Effective mass along ∇x from the ground state's density, in a monoclinic lattice with space group P2/c

In the infinite continuum, H = −∇² + (∇²√ρ)/√ρ has ground state √ρ, where

ρ = 1 − 0.25 C₁ + 0.35 C₂ − 0.5 C₃
C₁ = cos y
C₂ = cos x
C₃ = sin y sin z

The coordinates are the phases of the reciprocal basis vectors, in which ∇² = ∂x² + 0.5∂x∂z + 0.75∂y² + 2∂z². For small k along ∇x the lowest band is φ|k|². Bound φ = m/m*, which is also a mean-field condensate's superfluid fraction at this density.

Bounds are rounded outwards (lower ones down, upper ones up). Percentages come from the printed numbers.

For periodic u, the state √ρ exp(iκ(x + u)) has energy κ²J, where J = ⟨ρ|∇(x + u)|²⟩ is a mean over the cell. The best u is exact to order κ², so φ = min J. Subdividing the cell proves 0.09 ≤ ρ ≤ 1.91, so φ ≥ 0.09. By Cauchy–Schwarz, any conserved current also gives a lower bound. A uniform one gives φ ≥ 1/⟨1/ρ⟩ ≥ 0.78. At fixed x, ρ averages to 1 + 0.35 cos x, so the best u(x) gives the harmonic mean of that, φ ≤ 0.937.

Any u has a residual r = ∇·ρ∇(x + u), and correcting it would lower J by exactly ⟨r (−∇·ρ∇)⁻¹ r⟩. Replacing ρ there by its extremes puts the minimum between J − R/0.09 and J − R/1.91, where R = ⟨r (−∇²)⁻¹ r⟩. These nine waves are needed, with −∇²f = tf:

wave | t | mean square
f₁ = sin x | 1 | 1/2
f₂ = sin y cos z | 2.75 | 1/4
f₃ = sin x cos y | 1.75 | 1/4
f₄ = cos(x − z) sin y | 3.25 | 1/4
f₅ = sin 2x | 4 | 1/2
f₆ = cos(x + z) sin y | 4.25 | 1/4
f₇ = sin 2y cos z | 5 | 1/4
f₈ = sin 2z | 8 | 1/2
f₉ = cos 2y sin 2z | 11 | 1/4

∇x·∇C₁ = 0, ∇x·∇C₂ = −f₁ and ∇x·∇C₃ = 0.25 f₂. So u = 0 has r = −0.35 f₁ − 0.125 f₂ and R = 0.35²×(1/2)/1 + 0.125²×(1/4)/2.75 ≈ 0.06267, giving 0.303 ≤ φ ≤ 0.968, which gains nothing from below. Next vary u in f₁ and f₂.

−∇·(C₁∇f₁) = f₃
−∇·(C₂∇f₁) = f₅
−∇·(C₃∇f₁) = (3/8) f₄ − (5/8) f₆
−∇·(C₁∇f₂) = (7/4) f₇
−∇·(C₂∇f₂) = (5/4) f₄ + (3/2) f₆
−∇·(C₃∇f₂) = f₈ − (11/8) f₉

With coefficients c₁ and c₂, J = 1 + 0.35 c₁ + 0.0625 c₂ + 0.5 c₁² + 0.6875 c₂². Near its minimum, u = −0.35 f₁ − 0.05 f₂ has J ≈ 0.9373 and
r = 0.0125 f₂ − 0.0875 f₃ − 0.04375 f₄ + 0.1225 f₅ + 0.135625 f₆ − 0.021875 f₇ − 0.025 f₈ + 0.034375 f₉.
Then R ≈ 0.00430 (its largest parts being 44% from f₅, 25% from f₃ and 25% from f₆), so 0.889 ≤ φ ≤ 0.936. The best u has the symmetry of ∇x·∇ρ, and all such waves up to a cutoff give:

symmetrized waves in u | J ≤ | φ ≥ | φ ≤ | width/(1 − φ) | time
3 with t ≤ 2.75 | 0.937 | 0.899 | 0.935 | 53% | 5 ms
7 with t ≤ 4.25 | 0.9329 | 0.9251 | 0.9325 | 11% | 0.9 ms
18 with t ≤ 8 | 0.9323 | 0.9293 | 0.9321 | 4.1% | 14 ms
40 with t ≤ 13 | 0.93194 | 0.93110 | 0.93190 | 1.2% | 1 ms
90 with t ≤ 22 | 0.93183 | 0.93167 | 0.93182 | 0.22% | 8 ms
203 with t ≤ 38 | 0.931804 | 0.931778 | 0.931803 | 0.037% | 9 ms
447 with t ≤ 64.75 | 0.9317992 | 0.9317962 | 0.9317991 | 0.0043% | 34 ms

So 1.0731927 ≤ m*/m ≤ 1.0731961. Second order in ρ − 1 gives 1 − 0.06267, which is provably too high, by about 8.1% of 1 − φ. Along ∇y, φ lies in [0.9465, 0.9466], so that direction is lighter. Along ∇z, φ lies in [0.9460, 0.9461], so that direction is lighter.

Changing the modulation gives:

ρ | second order | certified φ
1 − 0.125 C₁ + 0.175 C₂ − 0.25 C₃ | 0.9843 | [0.9840, 0.9841]
1 + 0.35 C₂ − 0.5 C₃ | 0.9373 | [0.9335, 0.9336]
1 − 0.25 C₁ − 0.5 C₃ | 0.9986 | [0.9984, 0.9985]
1 − 0.25 C₁ + 0.35 C₂ | 0.9388 | [0.9353, 0.9354]